Thermal correlation of the spin-½ Heisenberg antiferromagnet in a field on the chain at T = 5

The infinite chain has a site at each integer. Bonds join sites that differ by 1. Each site has Pauli matrices σ = (X, Y, Z), and H is the sum of σᵢ·σⱼ over bonds and −4 Zᵢ over sites. Bound ⟨Z₁Z₂⟩, where spin 1 is on the site at 0 and spin 2 is on the site at 1, in any equilibrium state at temperature T = 5 that has all of H's symmetries.

Bounds are rounded outwards (lower ones down, upper ones up), unless marked "about". Gaps come from the printed numbers.

In equilibrium no local operator a can lower the free energy, which gives the energy–entropy balance ⟨a†[H,a]⟩/T ≥ ⟨a†a⟩ ln(⟨a†a⟩/⟨aa†⟩). The right side is convex, and so at least its tangent (1 + t)⟨a†a⟩ − c⟨aa†⟩ whenever c ≥ eᵗ.

Let spins 3 and 4 be those at positions −1 and 2. Then [H, X₁] = −2iZ₁Y₂ − 2iZ₁Y₃ + 2iY₁Z₂ + 2iY₁Z₃ − 8iY₁ and [H, Z₁] = −2iY₁X₂ − 2iY₁X₃ + 2iX₁Y₂ + 2iX₁Y₃, and so on. Symmetry, with complex conjugation, reduces the averages needed below to m₁ = ⟨Z₁Z₂⟩, m₂ = ⟨Z₁⟩, m₃ = ⟨X₁X₂⟩, m₄ = ⟨X₂X₃⟩, m₅ = ⟨Z₁Z₂Z₃⟩, m₆ = ⟨Z₂Z₃⟩, m₇ = ⟨X₁X₂Z₃⟩ and m₈ = ⟨Z₁X₂X₃⟩. Each inequality is scaled to whole numbers.

For a lower bound:
a = X₂ + iY₂ − X₁Z₂ − iY₁Z₂ has ⟨a†a⟩ = 4 − 4m₂ − 4m₃, ⟨aa†⟩ = 4 + 4m₂ + 4m₃ and ⟨a†[H,a]⟩ = −24 − 16m₁ + 40m₂ + 8m₄, and with t = −1/4, c = 11/14 gives −163 − 112m₁ + 495m₂ + 215m₃ + 56m₄ ≥ 0.
a = X₂ + iY₂ + Z₁X₂ + iZ₁Y₂ has ⟨a†a⟩ = 4 − 4m₁, ⟨aa†⟩ = 4 + 4m₁ + 8m₂ and ⟨a†[H,a]⟩ = −24 + 16m₁ + 8m₂ − 32m₃ − 8m₅ + 8m₆, and with t = −1/4, c = 11/14 gives −163 + 327m₁ + 276m₂ − 224m₃ − 56m₅ + 56m₆ ≥ 0.
a = X₂ − iY₂ − Z₁X₂ + iZ₁Y₂ has ⟨a†a⟩ = 4 − 4m₁, ⟨aa†⟩ = 4 + 4m₁ − 8m₂ and ⟨a†[H,a]⟩ = 40 − 48m₁ − 8m₂ − 32m₃ + 8m₅ + 8m₆, and with t = 2, c = 15/2 gives 65 + 81m₁ − 154m₂ − 16m₃ + 4m₅ + 4m₆ ≥ 0.
The positive operator (1 − Z₁)(1 − Z₂Z₃) gives 1 − m₂ + m₅ − m₆ ≥ 0.
The positive operator (1 − X₂X₃)(1 − Y₂Y₃) gives 1 − 2m₄ − m₆ ≥ 0.
Added with weights 15, 10, 64, 293, 418, these make 796 + 6774m₁ + 36m₂ − 39m₃ + 4m₄ − 11m₅ + 105m₆ ≥ 0. As no m exceeds 1 in size, m₁ ≥ −991/6774, about −0.146.

For an upper bound:
a = X₁X₂ + Y₁Y₂ has ⟨a†a⟩ = 2 − 2m₁, ⟨aa†⟩ = 2 − 2m₁ and ⟨a†[H,a]⟩ = −8m₁ − 8m₃ + 8m₆, and with t = 0, c = 1 gives −m₁ − m₃ + m₆ ≥ 0.
a = Z₂ − iX₁Y₂ + iY₁X₂ − Z₁ has ⟨a†a⟩ = 4 − 4m₁ − 8m₃, ⟨aa†⟩ = 4 − 4m₁ + 8m₃ and ⟨a†[H,a]⟩ = 16 − 24m₁ − 48m₃ + 16m₄ + 8m₆, and with t = 1, c = 11/4 gives 31 − 39m₁ + 142m₃ + 16m₄ + 8m₆ ≥ 0.
a = X₂ + iY₂ − Z₁X₂ − iZ₁Y₂ has ⟨a†a⟩ = 4 + 4m₁ − 8m₂, ⟨aa†⟩ = 4 − 4m₁ and ⟨a†[H,a]⟩ = −40 − 48m₁ + 88m₂ − 16m₃ + 8m₅ − 8m₆ + 16m₇, and with t = −1, c = 3/8 gives −65 − 111m₁ + 176m₂ − 32m₃ + 16m₅ − 16m₆ + 32m₇ ≥ 0.
a = X₂ − iY₂ + X₁ − iY₁ has ⟨a†a⟩ = 4 + 4m₂ + 4m₃, ⟨aa†⟩ = 4 − 4m₂ + 4m₃ and ⟨a†[H,a]⟩ = 32 − 8m₁ + 24m₂ + 24m₃ − 8m₇ + 8m₈, and with t = 3/2, c = 9/2 gives 18 − 2m₁ − 29m₂ + 16m₃ − 2m₇ + 2m₈ ≥ 0.
a = X₂ − iY₂ + Z₁X₂ − iZ₁Y₂ has ⟨a†a⟩ = 4 + 4m₁ + 8m₂, ⟨aa†⟩ = 4 − 4m₁ and ⟨a†[H,a]⟩ = 24 + 16m₁ + 40m₂ − 16m₃ − 8m₅ − 8m₆ − 16m₇, and with t = 3/2, c = 9/2 gives 16 − 31m₁ − 15m₂ − 4m₃ − 2m₅ − 2m₆ − 4m₇ ≥ 0.
Added with weights 187, 2, 7, 18, 47, these make 683 − 2535m₁ + 5m₂ − 27m₃ + 32m₄ + 18m₅ − 3m₆ + 36m₈ ≥ 0. As no m exceeds 1 in size, m₁ ≤ 268/845, about 0.317.

Imposing this for every a on k connected sites, at 12 equally spaced t up to ±2.2, with stationarity and positive density matrices on k + 1 sites, is a semidefinite program. Gaps are relative to a 14-site cluster's uncertified 0.12.
k | shapes of k sites | unknown averages | m₁ ≥ | m₁ ≤ | gap | time
1 | 1 | 3 | −1.000 | 0.532 | 1277% | 0.1 s
2 | 1 | 8 | −0.040 | 0.226 | 222% | 0.1 s
3 | 1 | 23 | 0.054 | 0.179 | 104% | 0.9 s
4 | 1 | 71 | 0.085 | 0.157 | 60% | 40 s

At k = 3, the range is [−1.000, 1.000] without the balance inequalities, [0.045, 0.506] with only the negative t, [−0.003, 0.184] with only the positive t, and [0.036, 0.184] with four t up to ±1.8. Leaving out stationarity changes neither end by as much as 0.001. At other temperatures, with the t spaced to suit, it is [−0.023, −0.011] at T = 20, [−0.010, 0.032] at T = 10, [0.161, 0.453] at T = 5/2 and [0.257, 0.681] at T = 5/4.